Ground state of 8 logarithmic charges on the interval (0, 1) beside 2 fixed charges

8 classical unit charges move on the interval (0, 1), with the pair energy −ln|x − x′|. Each also has the energy U(x) = −ln|x| − 5 ln|x − 1|, from a charge 1 fixed at 0 and a charge 5 fixed at 1. Find the lowest energy E₀, and how close small clusters come to it from below.

Bounds are rounded outwards (lower ones down, upper ones up). Gaps come from the printed bounds.

With the order fixed, every term is convex, so the energy lies above its tangent plane and a stationary point is that sector's minimum. Following Stieltjes, let y = Π(x − x_i). The force on x_i from the other mobile charges is y″/(2y′), and must equal U′ = −1/x − 5/(x − 1). So (x² − x)y″ + (12x − 2)y′ vanishes at all 8 zeros of y, and is a multiple of y. The leading power fixes the factor as 152.

The operator acts as x ↦ 12x − 2, x² ↦ 26x² − 6x, x³ ↦ 42x³ − 12x², x⁴ ↦ 60x⁴ − 20x³, x⁵ ↦ 80x⁵ − 30x⁴, x⁶ ↦ 102x⁶ − 42x⁵, x⁷ ↦ 126x⁷ − 56x⁶, x⁸ ↦ 152x⁸ − 72x⁷. Matching powers from the top, each coefficient is the one before times −36/13, −28/25, −7/12, −15/46, −2/11, −2/21, −3/70, −1/76, so y is proportional to the shifted Jacobi polynomial 1562275x⁸ − 4326300x⁷ + 4845456x⁶ − 2826516x⁵ + 921690x⁴ − 167580x³ + 15960x² − 684x + 9, with zeros at 0.023, 0.074, 0.152, 0.253, 0.37, 0.499, 0.632, 0.766.

The energy needs only symmetric functions. The discriminant Π(x_i − x_j)² is 2²²·3¹⁴·5⁻²¹·7⁷·11⁻⁹·13⁻¹¹·17⁷·19⁻⁷·23⁻¹¹, while |y(0)| = 3²·5⁻²·11⁻¹·13⁻¹·19⁻¹·23⁻¹ and |y(1)| = 2·5⁻¹·17·19⁻¹·23⁻¹. So
E₀ = −16 ln 2 − 9 ln 3 + 17.5 ln 5 − 3.5 ln 7 + 5.5 ln 11 + 6.5 ln 13 − 8.5 ln 17 + 9.5 ln 19 + 11.5 ln 23,
which lies between 70.185247 and 70.185248.

Cluster bounds, for comparison. Averaging over all subsets of m charges, E is 56/(m(m − 1)) times the mean energy of a subset in the weaker field tU, with t = (m − 1)/7. The same equation gives a subset's minimum. The last column is the gap per pair, relative to the unit coupling.
m | t | polynomial | best positions | minimum | factor | lower bound | gap
2 | 1/7 | 247x² − 171x + 9 | 0.057, 0.635 | 1.78412 | 28 | 49.955 | 72%
3 | 2/7 | 2470x³ − 2565x² + 627x − 22 | 0.042, 0.308, 0.689 | 6.32904 | 28/3 | 59.071 | 40%
4 | 3/7 | 280592x⁴ − 388512x³ + 164160x² − 22230x + 585 | 0.034, 0.192, 0.441, 0.717 | 13.57944 | 14/3 | 63.370 | 24%
5 | 4/7 | 3977194x⁵ − 6883605x⁴ + 4115970x³ − 1006126x² + 90915x − 1914 | 0.03, 0.137, 0.309, 0.519, 0.736 | 23.57045 | 14/5 | 65.997 | 15%
6 | 5/7 | … | 0.027, 0.107, 0.233, 0.392, 0.57, 0.749 | 36.32523 | 28/15 | 67.807 | 8.5%
7 | 6/7 | … | 0.024, 0.087, 0.185, 0.31, 0.453, 0.605, 0.759 | 51.85966 | 4/3 | 69.146 | 3.7%